A moment hierarchy for spins 5/2 on a hexagonal prism with all its sides capped

All 18 sites have spin s = 5/2. H = Σ J Sᵢ·Sⱼ over 42 bonds:
J = 1 on the path 1–2–…–6, the path 7–8–…–12, 1–6, 1–7, 1–13, 1–18, 2–8, 2–13, 2–14, 3–9, 3–14, 3–15, 4–10, 4–15, 4–16, 5–11, 5–16, 5–17, 6–12, 6–17, 6–18, 7–12, 7–13, 7–18, 8–13, 8–14, 9–14, 9–15, 10–15, 10–16, 11–16, 11–17, 12–17, 12–18
It has 1.0×10¹⁴ states and 24 site symmetries. Enclose its ground-state energy E₀.

Bounds are rounded outwards (lower ones down, upper ones up). Gaps and percentages come from the printed bounds.

Luttinger–Tisza. As a matrix, J + diag(μ) ⪰ 0 for μ = 3.01 on {1…12} and 1.34 on {13…18}. Then H + ½Σ μSᵢ² is a sum of squares, and E₀ ≥ −½Σ μ s(s+1) = −½(12×3.01×8.75 + 6×1.34×8.75) ≥ −193.20. With s² instead, unentangled states have ⟨H⟩ ≥ −138.00.

Or split H into solvable pieces and their symmetry images, and add up the minima. S(A) sums the spins on the sites A:
  (1/6) S₁·S(2,6,7) ≥ −(1/6)×(5/2)×(15/2 + 1) = −85/24 [12 images]
  (1/3) S(1,2,13)² ≥ (1/3)×(1/2)×(3/2) = 1/4 [12 images]
  (1/6) S(1,7,13)² ≥ (1/6)×(1/2)×(3/2) = 1/8 [12 images]
Pairs in several pieces get their full J: 2/3 + 2×1/6 = 1 on 1–2; 2×1/3 + 2×1/6 = 1 on 1–7; 2/3 + 1/3 = 1 on 1–13 (and pairs equivalent by symmetry). Subtract the squares' s(s+1) terms, 18×(35/4) = 315/2. So E₀ ≥ −12×85/24 + 12×1/4 + 12×1/8 − 315/2 = −391/2.

From above, couple spins of sizes a and b to c (a ⊗ b → c), step by step. In a coupled state Sᵢ acts as gᵢS(A) (projection theorem), with g = 1 at first. Joining A to B adds the energy K times the product S(A)·S(B), where K = Σ J gᵢgⱼ over the bonds between them:
  Align S(1,3,5,8,10,12) to 15: g = 1/6.
  Align S(2,4,6,7,9,11) to 15: g = 1/6.
  Align S(13…18) to 15: g = 1/6.
  S(1,3,5,8,10,12) with S(2,4,6,7,9,11), 15 ⊗ 15 → 10: product (110 − 240 − 240)/2 = −185, K = 18×1×(1/6)×(1/6) = 0.5, energy −92.5; g scales by 1/2 and 1/2.
  S(1…12) with S(13…18), 10 ⊗ 15 → 5: product (30 − 110 − 240)/2 = −160, K = 24×1×(1/12)×(1/6) = 1/3, energy −160/3.
So E₀ ≤ −92.5 − 160/3 = −875/6, with S = 5.

Matrix-product states of spin 4 keeping 10, 30, 100 and 300 multiplets (71 s) certify E₀ ≤ −143.33, −150.61, −153.37 and −153.86. From below, minimize ⟨H⟩ over moments that obey ⟨O†O⟩ ≥ 0 for O in a growing span of operators, and two commutator conditions that any ground state meets. Quadratics are Sᵢ·Sⱼ, Sᵢ×Sⱼ and the symmetric traceless tensors SᵢᵃSⱼᵇ (also with i = j). Gaps are relative to the best trial energy, −153.86:
  the identity and the 18 spins, which is Luttinger–Tisza with the best μ (13 moments, <0.1 s): E₀ ≥ −192.51, gap 25%
  + quadratics on the 42 bonds (178 moments, 0.2 s): E₀ ≥ −158.95, gap 3.3%
  + quadratics on 96 pairs within distance 2 (500 moments, 0.9 s): E₀ ≥ −156.53, gap 1.7%
  + quadratics on all 153 pairs (590 moments, 2 s): E₀ ≥ −155.96, gap 1.4%
  + ⟨[H, Sᵢ·Sⱼ×Sₖ]⟩ = 0 (590 moments, 1 s): E₀ ≥ −155.88, gap 1.3%
  + ⟨[O†, [H, O]]⟩ ≥ 0 (590 moments, 5 s): E₀ ≥ −155.66, gap 1.2%
  + Sᵢ(Sⱼ·Sₖ) and Sᵢ·Sⱼ×Sₖ on connected sites (4066 moments, 49 s): E₀ ≥ −154.41, gap 0.36%
So −8.579 ≤ E₀/18 ≤ −8.547. Entanglement gains at least −138 + 153.86 = 15.86, and the enclosure's width, 0.55, is 3.5% of that.

The quadratics gain 36.55 in reaching −155.96. That bound falls to −160.17 (12% of the gain lost) without Sᵢ·Sⱼ, falls to −183.83 (76% of the gain lost) without Sᵢ×Sⱼ and falls to −156.04 (under 1% of the gain lost) without the tensors.

Uncertified mean ⟨Sᵢ·Sⱼ⟩ in the last relaxation (trial state in brackets), for 108 of the 153 pairs:
  distance 1: −5.11 (−5.00) on 12 pairs like 1–2, −5.04 (−4.97) on 6 pairs like 1–7, −2.62 (−2.67) on 24 pairs like 1–13
  distance 2: 5.49 (5.53) on 12 pairs like 1–3, 5.90 (5.91) on 12 pairs like 1–8, −1.71 (−1.83) on 24 pairs like 1–14, 5.59 (5.64) on 6 pairs like 13–14
  distance 3: −4.35 (−4.24) on 6 pairs like 1–4
  distance 4: 5.33 (5.38) on 6 pairs like 1–10
The pieces' gap of 27% arises as the trial state's unrounded correlations give (1/6) S₁·S(2,6,7) ≈ −2.5 against −85/24, (1/3) S(1,2,13)² ≈ 1.9 against 0.25 and (1/6) S(1,7,13)² ≈ 0.94 against 0.125.

With ⟨H⟩ at most the trial energy, quadratics and commutators certify that in any ground state ⟨Sᵢ·Sⱼ⟩, averaged over the 24 pairs like 1–13, is in [−3.26, −2.04], out of [−8.75, 6.25]. Likewise S(S+1) ≤ 56.2, so the total spin is at most 7.